Stability against breakup of charges (+2, −1, −1, −1, +1) of masses (10, 10, 2, 1.5, 1)

Five point charges move in continuous three-dimensional space, with H = Σ pᵢ²/2mᵢ + Σᵢ<ⱼ qᵢqⱼ/rᵢⱼ and ħ = 1. Particles 1 to 5 have charges +2, −1, −1, −1, +1 and masses 10, 10, 2, 1.5, 1. E is the bottom of the spectrum, at zero total momentum. Labels such as 12 name groups of particles. Is there a bound state, and by how much?

All bounds are rounded outwards (lower ones down, upper ones up). Percentages come from the printed numbers and, except the first trial function's, are rounded down.

By the HVZ theorem the continuum starts at the lowest breakup into two fragments. A trial energy proves binding only against lower bounds on those. A fragment with no attraction counts as 0, and a pair with attraction −g/r and ν = 1/mᵢ + 1/mⱼ has −g²/(2ν). Triples are bounded below by a verified local energy (Barta) or by their pairs, and quadruples by a splitting into triples. Upper bounds come from Gaussians or from their own breakups. Rounded outwards:
12: g = 2, ν = 0.2, energy −10
13: g = 2, ν = 0.6, energy [−3.333334, −3.333333]
14: g = 2, ν = 23/30, energy [−2.608696, −2.608695]
25: g = 1, ν = 1.1, energy [−0.454546, −0.454545]
35: g = 1, ν = 1.5, energy [−0.333334, −0.333333]
45: g = 1, ν = 5/3, energy −0.3
123: [−10.983680, −10.963382], at least 9.6% below its pair 12
124: [−10.742080, −10.722475], at least 7.2% below its pair 12
125: [−10.015600, −10.000000], not shown to be below its pair 12
134: [−4.344560, −4.334802], at least 30% below its pair 13
135: [−3.338440, −3.333333], not shown to be below its pair 13
145: [−2.612260, −2.608695], not shown to be below its pair 14
235: [−0.456390, −0.454545], not shown to be below its pair 25
245: [−0.455370, −0.454545], not shown to be below its pair 25
345: [−0.340540, −0.338289], at least 1.4% below its pair 35
1234: [−11.048881, −10.963382]
1235: [−11.035976, −10.963382]
1245: [−10.790416, −10.722475]
1345: [−4.375441, −4.334849]
2345: [−0.560648, −0.454545]

The breakups are:
fragments | their charges | energy
123 + 45 | 0, 0 | [−11.283680, −11.263382]
124 + 35 | 0, 0 | [−11.075414, −11.055808]
1235 + 4 | +1, −1 | [−11.035976, −10.963382]
1234 + 5 | −1, +1 | [−11.048881, −10.963382]
1245 + 3 | +1, −1 | [−10.790416, −10.722475]
345 + 12 | −1, +1 | [−10.340540, −10.338289]
125 + 34 | +2, −2 | [−10.015600, −10.000000]
134 + 25 | 0, 0 | [−4.799106, −4.789347]
1345 + 2 | +1, −1 | [−4.375441, −4.334849]
245 + 13 | −1, +1 | [−3.788704, −3.787878]
135 + 24 | +2, −2 | [−3.338440, −3.333333]
235 + 14 | −1, +1 | [−3.065086, −3.063240]
145 + 23 | +2, −2 | [−2.612260, −2.608695]
2345 + 1 | −2, +2 | [−0.560648, −0.454545]
234 + 15 | −3, +3 | 0
The lowest is 123 + 45.

A first trial function is exp(−Σ aᵢⱼrᵢⱼ²), with a₁₂ = 28, a₁₃ = 0.86, a₁₄ = 0.013, a₂₅ = 0.0031, a₃₅ = 9.5×10⁻⁴, a₄₅ = 0.099 and the rest zero. Its kinetic energy is (3/2)Σaν ≈ (3/2)(28 × 0.2 + 0.86 × 0.6 + 0.013 × 23/30 + 0.0031 × 1.1 + 9.5×10⁻⁴ × 1.5 + 0.099 × 5/3) ≈ 9.44. Each ⟨1/r⟩ is √(8/(πΩ)), where Ω is the pair's resistance in a network of conductances aᵢⱼ: Ω₁₂ = 0.03571, Ω₁₃ = 1.162, Ω₁₄ = 59.21, Ω₁₅ = 64.35, Ω₂₃ = 1.197, Ω₂₄ = 59.23, Ω₂₅ = 64.37, Ω₃₄ = 60.24, Ω₃₅ = 65.37, Ω₄₅ = 9.796. The potential energy is −2 × 8.445 − 2 × 1.480 − 2 × 0.2074 + 2 × 0.1989 + 1.459 + 0.2073 − 0.1989 + 0.2056 − 0.1974 − 0.5099 ≈ −18.90. The total, about −9.46, is 16% short of −11.283680.

Sums of such Gaussians, with every aᵢⱼ locally optimized as a random search adds terms, under a growing cap on their widths, give in ball arithmetic the upper bounds U. Margins are relative, and rounded down.
Gaussians | U | margin below −11.283680 | below −11.263382 (no proof) | seconds
1 | −9.5117 | −15.8% | −15.6% | 0.09
4 | −11.0681 | −1.92% | −1.74% | 0.4
12 | −11.2230 | −0.538% | −0.359% | 1.2
35 | −11.259604 | −0.214% | −0.0336% | 2.3
100 | −11.263254 | −0.182% | −0.00114% | 6.0
300 | −11.263465 | −0.180% | 7.36×10⁻⁴% | 28

The best U is 8.3×10⁻⁵ below the fragments' own upper bound, but two upper bounds prove nothing. Binding stays unproved until 123 + 45 can be shown to lie above −11.263465. A separate splitting of H into triples gives E ≥ −11.591, so the binding energy is at most 0.328.

In the last trial state (⟨1/r⟩ is rounded so as to raise the energy, and ⟨r⟩ is uncertified):
pairs | qᵢqⱼ | ⟨1/r⟩ | ⟨r⟩ | ⟨r⟩ of the pair alone
12 | −2 | 9.9289 | 0.152 | 0.150
13 | −2 | 1.9551 | 0.784 | 0.450
14 | −2 | 0.0073814 | 173 | 0.575
15 | +2 | 0.0073808 | 173 | –
23 | +1 | 1.8413 | 0.794 | –
24 | +1 | 0.0073815 | 173 | –
25 | −1 | 0.0073807 | 173 | 1.65
34 | +1 | 0.0073811 | 173 | –
35 | −1 | 0.0073806 | 173 | 2.25
45 | −1 | 0.59999 | 2.50 | 2.50